O(3) quantum rotors on the simple orthorhombic lattice

Each site of the infinite simple orthorhombic lattice has a unit vector n with 3 components, whose squared angular momentum L² has levels l(l + 1). A site has 2 a-axis bonds, 2 b-axis bonds and 2 c-axis bonds.
H = ½ Σ L_i² − ½ Σ_a-axis n_i·n_j − Σ_b-axis n_i·n_j − Σ_c-axis n_i·n_j.
Bound the ground-state energy per site, e.

Bounds are rounded outwards (lower ones down, upper ones up). Gaps come from the printed bounds.

Write the coupling as −(5/2)n·γn, where the matrix γ has 0.1 on a-axis bonds, 0.2 on b-axis bonds and 0.2 on c-axis bonds. Then −1 ≤ γ ≤ 1, and dropping L² gives e ≥ −5/2. Next give each bond the share |γ_ij| of its ends' kinetic energy. Its ground state is rotation invariant, and there it is |γ_ij| times the pendulum L² − 5 cos θ, with cos θ = n_i·n_j, which is tridiagonal on the zonal harmonics C_l, since cos θ C_l = ((l + 1)C_(l+1) + l C_(l−1))/(2l + 1). Its off-diagonal entries are negative, so putting any positive numbers in place of the C_l bounds it by the least ratio of a row's value to its C_l. Successive ratios C_l/C_(l−1) = 0.473, 0.253, 0.153, 0.114, 1, 1, … give at least −2.367. The shares add up to ½ per site, so e ≥ −1.184.

Completing a square gives L_i² ≥ div F_i − F_i² for any tangent field F_i. For a matrix B = b(γ), let F_i be the part of (Bn)_i tangent to the sphere, and s = n_i·(Bn)_i. Then L_i² ≥ 2(B_ii − s) + s² − (Bn)_i², and s² − 2s ≥ −1. What is left of H is a quadratic form in unit vectors, which its extreme eigenvalue bounds, so
e ≥ tr b − 1/2 − ½ max(b² + 5γ),
with the trace taken per site and the maximum over −1 ≤ γ ≤ 1. Closed walks, with steps u = 0.1, v = 0.2 and w = 0.2, give tr γ² = 2u² + 2v² + 2w² = 0.18 and tr γ⁴ = 6u⁴ + 24u²v² + 24u²w² + 6v⁴ + 24v²w² + 6w⁴ = 0.0774, while tr γ = tr γ³ = 0.
b = 1.89 − 1.32γ has tr b = 1.89 and b² + 5γ = 3.5721 + 0.0104γ + 1.7424γ² ≤ 5.325, so e ≥ −1.273.
b = 2.23 − 1.29γ − 0.72γ² has tr b = 2.1004 and b² + 5γ = 4.9729 − 0.7534γ − 1.5471γ² + 1.8576γ³ + 0.5184γ⁴ ≤ 5.049, so e ≥ −0.925.
b = 2.24 − 1.11γ − 0.59γ² − 0.4γ³ has tr b = 2.1338 and b² + 5γ = 5.0176 + 0.0272γ − 1.4111γ² − 0.4822γ³ + 1.2361γ⁴ + 0.472γ⁵ + 0.16γ⁶ ≤ 5.02, so e ≥ −0.877.
The spherical model's b = √(5 − 5γ) has tr b ≥ 2.1746 by Gauss quadrature, so e ≥ −0.826, which is the spin-wave energy less 1/2.

From above, independent rotors with |ψ|² = exp(κ cos θ) have ⟨cos θ⟩ = m(κ) = coth κ − 1/κ and energy ¼κm − (5/2)m². At κ = 3.8, m = 0.73784 and e ≤ −0.660. If |ψ|² is the distribution of the directions of correlated Gaussian vectors, the bound is only −0.435.

The table collects the lower bounds, by the degree of b. Gaps to −0.660 are relative to the best trial state's |e|, 0.660.
method | e ≥ | gap | seconds
single bonds | −1.184 | 79% | –
degree 1 | −1.273 | 93% | 0.005
degree 2 | −0.925 | 40% | 0.006
degree 3 | −0.877 | 33% | 0.008
degree 5 | −0.839 | 27% | 0.01
degree 8 | −0.829 | 26% | 0.08
square root | −0.826 | 25% | 0.1
So −0.826 ≤ e ≤ −0.660. Second-order perturbation theory gives −(1/4 + 1 + 1)/6 ≈ −0.375, above a trial state. Spin waves give −5/2 + 2.175 ≈ −0.33, above a trial state.
The structure factor S(k) averages to n² = 1 over the zone. For k ≠ 0, reflection positivity caps each component's susceptibility at 1/ε, with ε = 5(1 − γ(k)), and its double commutator with H is 2/3. So S(k) ≤ ½√(6/ε), whose average is at most ½√6 × 0.504. The rest, at least 0.38, must sit at k = 0, which proves long-range order.

With N components, the coupling scaled as N(N − 1), and the better lower bound's gap relative to the size of the upper bound:
N | factor | e ≥ (bonds) | e ≥ (square root) | e ≤ | state | gap
2 | 1/3 | −0.414 | −0.331 | −0.249 | product | 33%
5 | 10/3 | −3.81 | −2.40 | −1.98 | product | 21%
9 | 12 | −13.39 | −7.87 | −6.67 | product | 18%
16 | 40 | −44.03 | −24.98 | −22.28 | Gaussian | 12%
32 | 496/3 | −180.57 | −100.04 | −94.51 | Gaussian | 5.9%